Stretching zero-point energy of selenoformamide

Consider the 5 bonds of selenoformamide (SMILES NC=[Se]), leaving out all other motion: 1 is C–Se (1.791 Å, a = 1.69 Å⁻¹); 2 is C–N (1.339 Å, a = 2.02 Å⁻¹); 3 is C–H (1.100 Å, a = 1.96 Å⁻¹); 4 is N–H (1.016 Å, a = 2.13 Å⁻¹); 5 is N–H (1.014 Å, a = 2.15 Å⁻¹). With Δrᵢ a bond's extension and aᵢ its Morse parameter, let xᵢ = aᵢΔrᵢ ∈ ℝ, pᵢ = −i∂/∂xᵢ and yᵢ = 1 − exp(−xᵢ). Wilson's kinetic matrix and B3LYP/def2-SVP force constants, rounded and without couplings under 0.4%, give symmetric matrices g and f. In cm⁻¹, H = p·gp + y·fy, with

p·gp = 4.61p₁² + 10.6p₂² + 69.7p₃² + 81.3p₄² + 82.9p₅² − 5.7p₁p₂ − 4.8p₁p₃ − 4.3p₂p₃ − 5.1p₂p₄ − 5.5p₂p₅ − 5.3p₄p₅,
y·fy = 42400y₁² + 50100y₂² + 35000y₃² + 40100y₄² + 39700y₅² + 10000y₁y₂ + 1600y₁y₃ − 380y₁y₄ − 400y₁y₅ + 1800y₂y₃ + 2200y₂y₄ + 1300y₂y₅ − 510y₄y₅.

Bound its lowest eigenvalue E. All claims are about this model, not about experiment.

Bounds, including any figure marked "at least", are rounded outwards (lower ones down, upper ones up); within lower bounds, ε and d·η/2 are rounded up, and the bonds' energies down. The percentages below come from the printed numbers.

Uncoupled, each bond would be a Morse oscillator with energy √(gᵢᵢfᵢᵢ) − gᵢᵢ/4, in all 440.961 + 726.089 + 1544.465 + 1785.258 + 1793.422 = 6290.195. Since |2gᵢⱼpᵢpⱼ| ≤ ε(gᵢᵢpᵢ² + gⱼⱼpⱼ²) for ε = |gᵢⱼ|/√(gᵢᵢgⱼⱼ), and likewise for f, paying for the cross terms leaves the shares (0.458, 0.332, 0.786, 0.88, 0.874) of the gᵢᵢ and (0.86, 0.829, 0.957, 0.963, 0.973) of the fᵢᵢ. So E ≥ 276.94 + 381.43 + 1340.92 + 1644.27 + 1654.84 = 5298.4, and with one quantum in bond 1 the next level is at least 5849.11.

Completing a square with any vector field F(x) gives p·gp ≥ div F − F·g⁻¹F. Take F = N(y − η) for a matrix N with diagonal d, so that div F = Σdᵢ(1 − yᵢ), and put η = f⁻¹d/2. What remains is a quadratic form, and

E ≥ tr N − d·η/2 whenever f − Nᵀg⁻¹N ⪰ 0.

For N = diag(264.7, 482.3, 1442, 1711.7, 1711.3) that matrix has the pivots 23500, 21700, 2550, 2810, 1.64, and E ≥ 5612 − 52.75. The choice N = √(gf) makes the matrix vanish. Its trace is half the sum of the harmonic frequencies 779.3, 1454.9, 3123.8, 3548.8, 3690.1, which before their rounding is at least 6298.44. It has d = (413.50, 707.45, 1559.97, 1804.45, 1813.07) and η = (0.00402, 0.00547, 0.0221, 0.0225, 0.0229), whose unrounded values give d·η/2 ≤ 61.05.

From above, take the product of exp(−bᵢ(1 − mᵢ)xᵢ + bᵢyᵢ), with b = (95.9, 68.75, 22.41, 22.21, 21.88) and means ⟨y⟩ = m = (0.00434, 0.00565, 0.0221, 0.0225, 0.0229). Its energy is 3114.82 (kinetic) + 3114.93 (variances) + 61.34 (m·fm). Ritz's method multiplies it by polynomials in y. Each distance below is to the best opposite bound, 6237.39 or 6237.55, relative to the anharmonic correction 61.05.

method | bound | distance | time
N diagonal | ≥ 5559.25 | 1110% | 20 ms
N on bonds that meet (17 entries) | ≥ 6231.1 | 11% | 30 ms
N full (25 entries) | ≥ 6237.39 | 0.26% | 10 ms
degree 0 (1 function) | ≤ 6291.1 | 88% | 30 ms
degree 2 (21 functions) | ≤ 6240.3 | 4.8% | 30 ms
degree 4 (126 functions) | ≤ 6237.71 | 0.52% | 50 ms
degree 6 (462 functions) | ≤ 6237.56 | 0.28% | 50 ms
degree 8 (1287 functions) | ≤ 6237.55 | 0.26% | 80 ms

Temple's inequality cannot start, since 5849.11 is 388 below the trial energy. So 6237.39 ≤ E ≤ 6237.55 for selenoformamide, and the uncoupled value is too high by at least 52.

Forcing some entries of N to zero, and maximizing its trace again, shows what the 5 kinds of pair with the largest |NᵢⱼNⱼᵢ| are worth; the loss is the fall in the lower bound. Couplings are relative to the geometric mean of the diagonal, and the correlation of the y's is the Ritz state's.

pairs | bonds | in g | in f | correlation | loss
(1,2) | C–Se, C–N | −0.408 | 0.108 | −0.262 | 180
(2,5) | C–N, N–H | −0.093 | 0.015 | −0.050 | 65
(1,3) | C–Se, C–H | −0.134 | 0.021 | −0.066 | 86
(4,5) | N–H, N–H | −0.032 | −0.006 | −0.013 | 70
(2,3) | C–N, C–H | −0.079 | 0.021 | −0.047 | 50

For other masses, recalculate the full N, and the Ritz value at degree 8 with b and m adapted to the new g. A deuteron on bond 3 makes g₃₃ = 37.6 and 5825.22 ≤ E ≤ 5825.39. A deuteron on bond 4 makes g₄₄ = 43.39 and 5758.23 ≤ E ≤ 5758.39. A deuteron on bond 5 makes g₅₅ = 44.27 and 5756.39 ≤ E ≤ 5756.56. In this model deuterium therefore prefers bond 5 (N–H), by at least 1.6 cm⁻¹.

Gaps and ratios use the printed bounds unless stated. Intermediate decimals and uncertified values are each rounded from full precision. The final lower bound is that of the full N, kept to eight decimals.